Relaxation rate of a birth–death process with saturable gain

A count n = 0, 1, 2, … rises by one at rate b(n) = 2n + 3(n + 1)/(n + 7) (division + saturable gain) and falls by one at rate d(n) = 0.5n + 0.2n(n − 1) (decay + pairwise competition). Bound the generator's gap Δ, with no cut-off on n.

Bounds are rounded outwards (lower ones down, upper ones up), and the constant B in Hardy's inequality is rounded up. Percentages come from the printed bounds.

For any observable f, the differences f(n+1) − f(n) decay under a tridiagonal matrix whose row n is −d(n), a(n) = b(n) + d(n+1), −b(n+1). Constants drop out, so its lowest level is Δ. A positive trial vector with successive ratios v(n) gives Chen's Barta-type bound Δ ≥ inf κ(n), κ = a(n) − d(n)/v(n−1) − b(n+1)v(n).
With v = 1, κ = (4n³ + 45n² − n − 1020)/[10(n + 7)(n + 8)], and runs −51/28, −1.35, −0.9, −51/110, −2/55, 5/13, …. Its least value is at n = 0, and gives no bound.

From π(n+1)/π(n) = b(n)/d(n+1), the equilibrium π runs 0.011, 0.0093, 0.018, 0.034, 0.056, 0.080, 0.102, 0.117, 0.121, 0.114, 0.099, 0.079, 0.058, 0.040, 0.026, 0.016, 0.0091, 0.0050, 0.0026, …, with median 8 and peaks at 0 and 8. Hardy's inequality gives Δ ≥ 1/(4B), where B is the largest product of a tail's probability and the resistance Σ1/(πb) between it and the median. From the unrounded π, the largest on each side are 0.0109 × 272 for n ≤ 0 and 0.238 × 1.37 for n ≥ 11. So Δ ≥ 1/(4 × 2.97) ≥ 0.0841.

To force κ ≥ x, take p(n) = b(n+1)v(n) from the pivots p(n) = a(n) − x − b(n)d(n)/p(n−1). Long values of b, d and a are shown to five digits, but used unrounded:
n | b | d | a | p at x = 0.325, rounded down | at 0.326, up
0 | 3/7 | 0 | 13/14 | 0.6035 | 0.6026
1 | 2.75 | 0.5 | 4.15 | 1.546 | 1.543
2 | 5 | 1.4 | 7.7 | 2.847 | 2.838
3 | 7.2 | 2.7 | 11.6 | 4.446 | 4.425
4 | 103/11 | 4.4 | 349/22 | 6.271 | 6.227
5 | 11.5 | 6.5 | 20.5 | 8.255 | 8.17
6 | 177/13 | 9 | 3317/130 | 10.34 | 10.2
7 | 110/7 | 11.9 | 1082/35 | 12.5 | 12.26
8 | 17.8 | 15.2 | 36.7 | 14.73 | 14.31
9 | 19.875 | 18.9 | 42.875 | 17.04 | 16.3
10 | 373/17 | 23 | 1681/34 | 19.5 | 18.16
11 | 24 | 27.5 | 56.4 | 22.22 | 19.74
12 | 495/19 | 32.4 | 63.753 | 25.43 | 20.67
13 | 28.1 | 37.7 | 71.5 | 29.51 | 19.93
14 | 211/7 | 43.4 | 1115/14 | 34.98 | 13.68
15 | 354/11 | 49.5 | 970/11 | – | −28.59
As p(14) ≥ b(15), continue with v = 1. Then κ(15 + j) − 0.325 ≥ (16j³ + 887j² + 15611j + 83782)/[40(j + 22)(j + 23)] ≥ 0, so Δ ≥ 0.325. The pivot −28.59 shows that a finite block has a level at or below 0.326, so Δ ≤ 0.326.

The same two tests, with x optimized:
pivots kept | tail v | Δ ≥ | Δ ≤ | width over the best upper bound | seconds
3 | 1 | none | 0.430 | – | 0.1
6 | 1 | none | 0.347 | – | 0.1
9 | 1 | 0.305 | 0.3313 | 8.1% | 0.1
12 | 1 | 0.3239 | 0.3270 | 0.95% | 0.1
15 | 1 | 0.32537 | 0.32581 | 0.14% | 0.1
18 | 1 | 0.325515 | 0.325564 | 0.015% | 0.1
21 | 1 | 0.325526 | 0.325531 | 0.0015% | 0.1

So 0.325526 ≤ Δ ≤ 0.325531, a width of 0.0015% of the upper bound. Hardy reaches 26% of that bound. The test function n has ⟨b⟩/Var n ≈ 18.15/11.20, about 4.98 times that bound (uncertified).